Casimir inequalities for a spin-1 Heisenberg branched chain with four sites and two pendant spins per cell

Each cell n ∈ ℤ has spins aₙ, bₙ, cₙ and dₙ of length 1 (ħ = 1), and

H = Σₙ [aₙ·bₙ + bₙ·cₙ + bₙ·dₙ + dₙ·bₙ₊₁].

Bound the ground-state energy per cell, e, in exact rationals by adding angular momenta.

Bounds and percentage ranges are rounded outwards (lower ends down, upper ends up), but a fraction's decimal after ≈ is rounded to the nearest. The gap and percentages come from the printed bounds.

Averaged over n, let x = ⟨aₙ·bₙ + bₙ·cₙ⟩/2 and y = ⟨bₙ·dₙ + dₙ·bₙ₊₁⟩/2, so that e = 2x + 2y. A block here is two groups of spins, with one coupling inside each and one between them. The pairs in a group of total length A add up to [A(A + 1) − Σs(s + 1)]/2, and groups of lengths A ≥ B have a scalar product in [−B(A + 1), AB]. A block's lowest level, averaged over its images under the lattice's symmetries, is a linear inequality on the means, and a linear program combines these.

Single bonds give x ≥ −2 and y ≥ −2, so e ≥ −4 − 4 = −8.

Blocks of three spins:
- b₁·(c₁ + d₁) ≥ −1×(2 + 1), so x + y ≥ −3 (the last optimum had −4).
Then e = 2(x + y) ≥ −6. An optimal point is x = −3/2, y = −3/2.

Blocks of four spins:
- b₁·(a₁ + c₁ + d₁) ≥ −1×(3 + 1), so 2x + y ≥ −4 (was −9/2).
- b₂·(d₁ + a₂ + d₂) ≥ −1×(3 + 1), so x + 2y ≥ −4 (was −9/2).
Then e = (2/3)(2x + y) + (2/3)(x + 2y) ≥ −8/3 − 8/3 = −16/3 ≈ −5.3333. An optimal point is x = −4/3, y = −4/3.

Blocks of five spins:
- b₂·(d₁ + a₂ + c₂ + d₂) ≥ −1×(4 + 1), so x + y ≥ −5/2 (was −8/3).
Then e = 2(x + y) ≥ −5. An optimal point is x = −3/2, y = −1. Such blocks of six gain nothing in x and y alone.

All two-group blocks of up to six among seven consecutive spins (ordered a₁, b₁, c₁, d₁, a₂, …), with 12 unknowns, stay at −5.

From above, take products of blocks in which two groups at full length are coupled to their least total spin. The projection theorem gives the moments, and a bond between blocks has their product. Periods of 1 and 2 cells were searched.
- Single spins, repeated every cell: point a₁, c₁, d₁ up and b₁ down. Then x = −1 and y = −1, so e ≤ −4.
- Pairs: nothing lower was found.
- Up to five spins, repeated every cell: couple a₁ + c₁ + d₁ (spin 3) with b₁ to total spin 2, pointing up, so that, for example, ⟨a₁·b₁⟩ = −4/3, ⟨aᶻ₁⟩ = 8/9 and ⟨bᶻ₁⟩ = −2/3. Then x = −4/3 and y = (−4/3 − 16/27)/2 = −26/27, so e ≤ −124/27 ≈ −4.5926.

Numerically, locally translation-invariant density matrices on 7 spins certify e ≥ −4.950 (0.3 s for the best cluster tried), and a matrix-product state of bond dimension 32 certifies e ≤ −4.923 (0.7 s). The gap between the rational bounds −5 and −124/27 is 0.407, about 8.3% of |e| ≈ 4.923. By the numerical bounds, the rational lower bound's own error is 12 to 19% of that gap.

The matrix-product state has x = −1.286 and y = −1.176 (uncertified).

With coupling J on the y bonds, e = 2x + 2Jy. Other blocks then matter too:
- b₁·(a₁ + c₁) ≥ −1×(2 + 1), so x ≥ −3/2.
- d₁·(b₁ + b₂) ≥ −1×(2 + 1), so y ≥ −3/2.

J | optimal x, y | e ≥
0 to 1 | −3/2, −1 | −3 − 2J
1 to 4 | −1, −3/2 | −2 − 3J